The order of the low levels of two electrons on charges 3/2, 1/2 and 1/2 (line, R = 3 bohr)

Two electrons move in the continuum around fixed point charges: X(1), X(2) and X(3) lie on a line in that order, with spacing R, where R = 3. In atomic units Ĥ = h₁ + h₂ + 1/r₁₂, with h = −∇²/2 − (3/2)/r_X(1) − (1/2)/r_X(2) − (1/2)/r_X(3). Energies omit the Coulomb energy among the centres, (1/4)/3 + (3/4)/3 + (3/4)/6 ≈ 0.458. The point group is C∞v, of whose rotations about the z axis only multiples of 45° are used to sort the states. Levels are numbered 1¹Σ⁺, 2¹Σ⁺, … in each sector. How much of their order can be proved?

Bounds are rounded outwards (lower ones down, upper ones up). Gaps come from the printed numbers.

The states of h below −0.163 are counted by the eigenvalues above 1 of its Birman–Schwinger kernel. Expanding that in 1518 Sturmians, with a bound on the rest, shows that eigenvalue number 28 is at most 0.976, so there are only 27: 9×σ + 5×π + 3×δ + φ. Gaussian orbitals |i⟩ approximate those, and 2×π + 4×σ more allow for correlation. Bounds on their residuals prove h ≥ Σ eᵢ|i⟩⟨i| − 0.163(1 − P), where P projects on all 35. These are the main ones used below, with their radius about the centre of charge, their mean inverse distance from each kind of centre (which shows where they sit) and their e:

orbital | √⟨r²⟩ | ⟨1/r_X(1)⟩ | ⟨1/r_X(2)⟩ | ⟨1/r_X(3)⟩ | e
1σ | 2.08 | 1.49 | 0.34 | 0.17 | −1.3783
2σ | 2.58 | 0.38 | 0.69 | 0.34 | −0.6976
1π | 3.42 | 0.40 | 0.31 | 0.18 | −0.5035
3σ | 4.39 | 0.29 | 0.33 | 0.49 | −0.4636
4σ | 4.6 | 0.39 | 0.22 | 0.20 | −0.4418

Without repulsion a configuration has its bare energy, the sum of its e. A state with an electron outside P is only known to lie above −1.3783 − 0.163 = −1.5413, a ceiling on every bound from these orbitals. Bazley's projection restores part of the repulsion: by Cauchy–Schwarz, 1/r₁₂ is at least the operator that is (Q r₁₂ Q)⁻¹ on a set Q of configurations and 0 elsewhere, so that replacement lowers every level. Here Q holds all 1225 products, and the true Ĥ in the same space gives upper bounds (49 s). Each gap is relative to the level's distance below the one-electron ion at −1.378.

level | leading configuration (uncertified) | its bare energy | lower | upper | gap
1¹Σ⁺ | (1σ)² 80% | −1.3783 − 1.3783 = −2.7566 | −2.023 | −1.978 | 7.5%
1³Σ⁺ | 1σ 2σ 85% | −1.3783 − 0.6976 = −2.0759 | −1.798 | −1.795 | 0.72%
2¹Σ⁺ | 1σ 2σ 61% | −1.3783 − 0.6976 = −2.0759 | −1.773 | −1.763 | 2.6%
2³Σ⁺ | 1σ 3σ 58% | −1.3783 − 0.4636 = −1.8419 | −1.617 | −1.609 | 3.5%
1³Π | 1σ 1π 65% | −1.3783 − 0.5035 = −1.8818 | −1.592 | −1.588 | 1.9%
3¹Σ⁺ | 1σ 3σ 48% | −1.3783 − 0.4636 = −1.8419 | −1.592 | −1.578 | 7.0%
1¹Π | 1σ 1π 54% | −1.3783 − 0.5035 = −1.8818 | −1.585 | −1.580 | 2.5%
3³Σ⁺ | 1σ 4σ 57% | −1.3783 − 0.4418 = −1.8201 | −1.560 | −1.556 | 2.2%

The same calculation puts every other level at −1.549 or above, so exactly 3·1 + 1·2 + 3·3 + 1·6 = 20 states lie lower, counting each level's spin and spatial degeneracy. The proved order is 1¹Σ⁺ < 1³Σ⁺ < 2¹Σ⁺ < 2³Σ⁺ < {1³Π, 3¹Σ⁺, 1¹Π} < 3³Σ⁺, with chains of overlapping enclosures in braces. Within braces, 1³Π lies below 1¹Π. Repulsion puts 2³Σ⁺ below 1¹Π, although 1σ 3σ starts 0.0399 above 1σ 1π.

Separate Temple–Lehmann bounds with correlated Gaussians narrow 1¹Σ⁺ to [−1.98421255, −1.98420320], 1³Σ⁺ to [−1.7957912, −1.7957630], 2¹Σ⁺ to [−1.764918, −1.764844] and 1³Π to [−1.589471, −1.589010].

Where one configuration makes up at least half of both a triplet and a singlet of the same symmetry, the best of these enclosures test Hund's rule. The means are those of the pure configuration in each spin:

configuration | levels | ⟨r₁₂⟩ | ⟨1/r₁₂⟩ | singlet − triplet | lower level
1σ 2σ | 1³Σ⁺, 2¹Σ⁺ | 3.65, 3.49 | 0.319, 0.380 | [0.0308450, 0.0309472] | triplet
1σ 1π | 1³Π, 1¹Π | 3.35, 3.15 | 0.358, 0.416 | [0.004010, 0.009471] | triplet